Local energies of the spin-½ compass bond-alternating chain

Each cell n ∈ ℤ has spins aₙ and bₙ of length ½ (ħ = 1), and

H = Σₙ [aˣₙbˣₙ + 0.5 bᶻₙaᶻₙ₊₁].

Bound the ground-state energy per cell, e, by Barta's inequality with Jastrow functions.

Bounds are rounded outwards (lower ones down, upper ones and ⟨H⟩ up). Gaps come from the printed bounds.

Turning every aₙ by π about z leaves no positive off-diagonal element. The ground state is then nonnegative, so for any ψ > 0, e is an average of the local energy Hψ/ψ per cell over configurations, and at least its minimum. A pattern lists the sites in the order a₁, b₁, a₂, … and repeats.

For ψ = 1 the local energy is −0.125 on ↑↑, −0.375 on ↑↓, −0.25 on ↑↑↑↓, −5/24 on ↑↑↑↑↑↓ and −7/24 on ↑↑↑↑↓↓, and a search of all patterns finds nothing lower than −0.375.

For ψ = Πₙ u^(2 bᶻₙaᶻₙ₊₁), lowering aᶻₙ and lowering bᶻₙ multiplies ψ by u^(−2bᶻₙ₋₁ − 2aᶻₙ₊₁); lowering aᶻₙ and raising bᶻₙ, by u^(−2bᶻₙ₋₁ + 2aᶻₙ₊₁) (with the values before the move).

pattern | local energy | at u = 4/5
↑↑ | 0.125 − 0.25u⁻² | −0.2656
↑↓ | −0.125 − 0.25u² | −0.2850
↑↑↑↓ | −0.25 | −0.2500
↑↑↑↑↑↓ | −0.125 − (1/12)u⁻² | −0.2552
↑↑↑↑↓↓ | −5/24 − (1/12)u² | −0.2617

Each piece of the local energy depends on at most four consecutive spins, so a configuration is a path through overlapping words, and the lowest is a cycle. The table shows a few, including the lowest from a search of them all, the pattern ↑↓, so e ≥ −0.285.

A matrix-product state of bond dimension 16 gives e ≤ −0.26588. Each row below optimizes one factor for every product of z components of its type and of even degree. Distances count places in the order above. The factors printed above were simplified, so a row of the same type can do better. A gap is the distance to −0.26588 as a fraction of |e| ≈ 0.26588.

products | factors | e ≥ | gap | some lowest patterns | ⟨H⟩ in ψ | time
pairs, distance ≤ 1 | 2 | −0.280 | 5.3% | ↑↓, ↓↓ | −0.26557 | 0.01 s
pairs, distance ≤ 2 | 4 | −0.280 | 5.3% | ↑↑, ↑↓, ↓↓ | −0.26557 | 0.01 s
pairs, distance ≤ 3 | 6 | −0.280 | 5.3% | ↑↑, ↑↓, ↓↓ | −0.26557 | 0.01 s
pairs, distance ≤ 4 | 8 | −0.280 | 5.3% | ↑↑, ↑↓, ↓↓ | −0.26557 | 0.01 s
pairs, distance ≤ 5 | 10 | −0.280 | 5.3% | ↑↑, ↑↓, ↓↓ | −0.26557 | 0.03 s
pairs, distance ≤ 6 | 12 | −0.280 | 5.3% | ↑↑, ↑↓, ↓↓ | not computed | 0.1 s
degree ≤ 4, distance ≤ 3 | 8 | −0.2694 | 1.3% | ↑↓, ↑↑↑↓, ↑↑↓↑ | −0.26584 | 0.01 s
degree ≤ 4, distance ≤ 4 | 16 | −0.2694 | 1.3% | ↑↓, ↑↑↑↓, ↑↑↓↑ | −0.26584 | 0.04 s

So local energies and that state give −0.2694 ≤ e ≤ −0.26588. The lower bound comes from the optimized factors of the row “degree ≤ 4, distance ≤ 3”, by a separate certificate that is not printed. For comparison, locally translation-invariant density matrices on eight spins give e ≥ −0.2670 (0.5 s), a gap of 0.00112, which is 3.1 times narrower than the 0.00352 of local energies. Altogether, with those density matrices, −0.2670 ≤ e ≤ −0.26588.